Exactly solvable pieces for the spin-3/2 Heisenberg model on the triangular lattice

Spins 3/2 sit on the infinite triangular lattice. Its 2D cell has one site (A), and A(1,0) is A shifted by (1,0) cells. Each cell's three bonds are equivalent, with J = 1: A–A(1,0), A–A(0,1), A–A(1,−1).
H = Σ J Sᵢ·Sⱼ counts each bond once, with ħ = 1. Bound the ground-state energy per site, e.

Decimal bounds are rounded outwards (lower ones down, upper ones up). Gaps and percentages come from the printed numbers.

Let c be the mean of ⟨S·S⟩ over the bonds. There are 3 bonds per site, so e = 3c. An operator inequality on a small piece, averaged over its symmetry copies, constrains c in any state. Minimizing e under such constraints gives a lower bound. A piece's sites are numbered as listed, and a sum of spins shares its letter with its quantum number.

Single bonds allow −15/4 ≤ c ≤ 9/4, so e ≥ −45/4, with the optimum c = −15/4.

Stars.
(a) On the six-arm star {A, A(1,0), A(−1,0), A(0,1), A(0,−1), A(1,−1), A(−1,1)}, K = S₂+…+S₇ and T = S₁+K give S₁·K = (1/2)T(T+1) − (1/2)K(K+1) − 15/8, with minimum −15 at (K, T) = (9, 15/2) (next −27/2 at (8, 13/2), then −12 at (7, 11/2)). Its six bonds give 6c ≥ −15, which the last optimum's −45/2 violates.
By (a), e = (1/2)(6c) ≥ −15/2, now at c = −5/2.

Simplices.
(b) On the triangle {A, A(1,0), A(0,1)}, T = S₁+S₂+S₃ gives S₁·S₂ + S₁·S₃ + S₂·S₃ = (1/2)T(T+1) − 45/8, with minimum −21/4 at T = 1/2 (next −15/4 at 3/2, then −5/4 at 5/2). Its three bonds give 3c ≥ −21/4, which the last optimum's −15/2 violates.
By (b), e = (3c) ≥ −21/4, now at c = −7/4.

Complete multipartite pieces.
(c) On the square {A, A(1,0), A(0,1), A(1,−1)} (opposite corners first), K = S₁+S₂, L = S₃+S₄ and T = K+L give K·L = (1/2)T(T+1) − (1/2)L(L+1) − (1/2)K(K+1), with minimum −12 at (K, L, T) = (3, 3, 0) (next −11 at (3, 3, 1)). Its four bonds give 4c ≥ −12, which the last optimum's −7 satisfies.
They gain nothing, as c = −7/4 still satisfies the one inequality kept for these pieces.

Pieces with weighted inner bonds.
(d) On the three-triangle windmill {A, A(1,0), A(0,1), A(−1,0), A(−1,1), A(0,−1), A(1,−1)}, K = S₂+S₃, L = S₄+S₅, M = S₆+S₇, N = K+L+M and T = S₁+N give 4S₁·N + 3S₆·S₇ + 3S₄·S₅ + 3S₂·S₃ = 2T(T+1) − 2N(N+1) + (3/2)M(M+1) + (3/2)L(L+1) + (3/2)K(K+1) − 165/4, with minimum −195/4 at (K, L, M, N, T) = (1, 1, 1, 3, 3/2), (1, 1, 2, 4, 5/2), (1, 2, 2, 5, 7/2) and (2, 2, 2, 6, 9/2) (next −183/4), up to swapping like groups of sites. Its nine bonds, counted with their weights, give 33c ≥ −195/4, which the last optimum's −231/4 violates.
By (d), e = (1/11)(33c) ≥ −195/44, now at c = −65/44.

Trial states give upper bounds.
Point the spins in a plane, and turn them by 120° and 240° per cell along the two axes. Then c = (9/4)cos 120°, so e ≤ −27/8 = −3.375.
Put A up, reversing with each step along the second axis. Then 2 of 3 bonds are antiparallel, so c = −3/4 and e ≤ −9/4 = −2.25.
On each antiparallel bond, with i up and j down, now apply exp(−2iθ SˣᵢSʸⱼ), and write s = sin θ, u = cos θ. These gates commute, and a partner of spin S shortens a site's mean spin by u^(2S). Summing 2S over a site's partners gives m = 12. With g = uᵐ⁻¹, a gated bond's ⟨S·S⟩ is multiplied by gᵢgⱼ + s(gᵢ + gⱼ), and any other's by u^(2S) for each partner that its ends don't share:
  c = (3/4)u¹² − (3/2)u²² − 3su¹¹
At s = 0.12, c ≈ −0.923697 and e ≤ −2.7710.
Or isolate the braced square {A, A(1,0), A(0,1), A(1,−1)}, repeated by (2,−2) and (1,1). Rotation-averaged ground states make all other bonds vanish. On {A, A(1,0), A(0,1), A(1,−1)}, K = S₃+S₄ and T = S₁+S₂+K give S₁·S₂ + S₁·K + S₂·K = (1/2)T(T+1) − (1/2)K(K+1) − 15/4, with minimum −39/4 at (K, T) = (3, 0). So e ≤ (−39/4)/4 = −39/16 = −2.4375.

Each row keeps the pieces above it, except in the last column. Gaps run from the exact fractions above to the −27/8 of the coplanar state, relative to its magnitude.
pieces added | inequalities kept for these pieces (the strongest for each left side) | e ≥ | gap | e ≥ from these and single bonds
single bonds | 2 | −11.2500 | 233% | −11.2500
stars | 1 | −7.5000 | 122% | −7.5000
simplices | 1 | −5.2500 | 56% | −5.2500
complete multipartite pieces | 1 | −5.2500 | 56% | −9.0000
pieces with weighted inner bonds | 2 | −4.4319 | 31% | −4.4319
The last column also rests on:
  for complete multipartite pieces, e = (3/4)(4c) ≥ −9
Of the inequalities kept in all rows together, one isn't printed above, as no bound in the table needs it.

So −4.4319 ≤ e ≤ −3.3750.